Barta bounds for the even (2,0) level of charges 2 and −1 in a plane at R = 3

An electron in ℝ² has H = −½Δ − 2/r_A + 1/r_B in atomic units, with A and B fixed 3 apart. With ξ = (r_A+r_B)/3 and η = (r_B−r_A)/3, the even (2,0) state is f(ξ)g(η), where f has 2 nodes and g has no node. We enclose its energy E without any integral.

Bounds are rounded outwards (lower ones down, upper ones up). Gaps come from the printed bounds.

For E = −(2/9)p², 2r_Ar_B(H−E) acts on fg as the sum of
X = −(ξ²−1)∂² − ξ∂ + p²(ξ²−1) − 3ξ and Y = −(1−η²)∂² + η∂ + p²(1−η²) − 9η.
X's third eigenvalue α and Y's lowest β grow with p and cancel at this level, so α + β ≥ 0 at some p proves E ≥ −(2/9)p². Barta's inequality, applied between the nodes, keeps them within the ranges of Xf/f and Yg/g for trial functions with the right numbers of nodes. These ratios have poles unless Xf and Yg vanish at the nodes.

From below, take p = 0.893, t = (ξ−1)/(ξ+1) in [0,1), and f = (ξ+1)^(1.18) e^(−0.893ξ)h(t). Then Xf/f has the term (1.786×1.68 − 3)ξ ≥ 0.00048, and the rest is −2.6975 − 0.8024t − [t(1−t)²h″ + (0.5 − 3.212t − 0.86t²)h′]/h. Put h = (t−0.06)(t−0.395)exp(∫v dt) with v = ℓ + (t−0.06)(t−0.395)(0.03), where ℓ ≈ 0.1125 + 0.0633t has the least degree that makes Xf vanish at 0.06 and 0.395. That makes the rest
6.8451 − 0.1396t + 0.1201t² + 0.2238t³ − 0.1499t⁴ − 0.0042t⁵ − 0.0012t⁶ − 0.0009t⁷,
whose turning and end values are 6.8451 at t = 0, 6.8182 at 0.35 and 6.8932 at 1. Adding the ξ term's 0.00048, α ≥ 6.818.
Put g = exp(∫v dη) with v = 2.87 − 0.88η + 0.22η². Then Yg/g = 0.7974 − 9η − 0.7974η² − (1−η²)(7.3569 − 4.6112η + 2.0372η² − 0.3872η³ + 0.0484η⁴) + η(2.87 − 0.88η + 0.22η²)
= −6.5595 − 1.5188η + 3.6423η² − 4.004η³ + 1.9888η⁴ − 0.3872η⁵ + 0.0484η⁶,
whose turning and end values are 5.0300 at η = −1, −6.7958 at 0.49, −6.7930 at 0.75, −6.7933 at 0.86 and −6.7900 at 1. So β ≥ −6.796, α + β ≥ 0.022, and E ≥ −(2/9)(0.893)² ≥ −0.1773. Here and below, coefficients are shown rounded, but each step and value uses the exact ones.

From above, take p = 0.875, and f = (ξ+1)^(1.21) e^(−0.875ξ)h(t). Then Xf/f has the term (1.75×1.71 − 3)ξ ≤ −0.0075, and the rest is −2.723 − 0.859t − [t(1−t)²h″ + (0.5 − 3.08t − 0.92t²)h′]/h. Put h = (t−0.062)(t−0.402)exp(∫v dt) with v = ℓ + (t−0.062)(t−0.402)(0.02), where ℓ ≈ 0.141 + 0.007t has the least degree that makes Xf vanish at 0.062 and 0.402. That makes the rest
6.515 + 0.394t − 0.522t² + 0.266t³ − 0.090t⁴ − 0.006t⁵ + 0.0009t⁶ − 0.0004t⁷,
whose turning and end values are 6.515 at t = 0, 6.610 at 0.55 and 6.558 at 1. Adding the ξ term's −0.0075, α ≤ 6.61.
Put g = exp(∫v dη) with v = 5.82 − 6.64η + 3.18η². Then Yg/g = 0.766 − 9η − 0.766η² − (1−η²)(27.232 − 70.930η + 81.105η² − 42.230η³ + 10.112η⁴) + η(5.82 − 6.64η + 3.18η²)
= −26.467 + 67.750η − 61.278η² − 25.519η³ + 70.992η⁴ − 42.230η⁵ + 10.112η⁶,
whose turning and end values are −6.640 at η = −1, −71.098 at −0.64, −6.648 at 0.76, −6.718 at 0.92 and −6.640 at 1. So β ≤ −6.64, α + β ≤ −0.03, and E ≤ −(2/9)(0.875)² ≤ −0.1701.

At p = 0.893, α's floor 6.818 becomes 5.22 with the node 0.06 at 0.05, 1.19 with the node 0.06 at 0.07, 3.62 with the node 0.395 at 0.385, 6.23 with the node 0.395 at 0.405 and 6.821 without the coefficient 0.03. At p = 0.893, β's floor −6.796 becomes −9.66 without the coefficient 2.87, −9.04 without the coefficient −0.88 and −7.01 without the coefficient 0.22. A floor can rise here because the certificate's numbers were rounded. Without (ξ+1)^(1.18), Xf/f would fall like −2.107ξ and give no bound.

Tuning p, the nodes and the polynomials in the two exponents, of the listed degrees in t and η, gives these bounds on E. It starts from a fit to the finite-difference results below. The slack is how far the floors lie under α and β at the true p.
degrees | lower | upper | gap/(−E) | slack under α, β | time
2, 0 | −0.244 | none | – | 0.008, 2 | 0.2 s
2, 1 | −0.179 | −0.060 | 68% | 0.008, 0.1 | 0.1 s
3, 2 | −0.177 | −0.153 | 14% | 0.0009, 0.01 | 0.1 s
3, 3 | −0.1762 | −0.1721 | 2.3% | 0.0009, 0.003 | 0.1 s
4, 4 | −0.17613 | −0.17526 | 0.49% | 0.0001, 0.0008 | 0.2 s
5, 6 | −0.176107 | −0.176009 | 0.056% | 8×10⁻⁶, 0.0001 | 0.2 s
6, 8 | −0.176106 | −0.176093 | 0.0074% | 2×10⁻⁶, 0.0001 | 0.2 s

Finite differences, uncertified, give E ≈ −0.176103 and α = −β ≈ 6.791, with f vanishing at t ≈ 0.060 and 0.396. At degree 3, the best Yg/g touches its floor at 0.49 (weight 0.12) and 0.94 (weight 0.88), the weights being the Lagrange multipliers of the search for the highest floor. As a distribution these have ⟨η⟩ = 0.89 and ⟨η²⟩ = 0.81, against the true 0.89 and 0.81.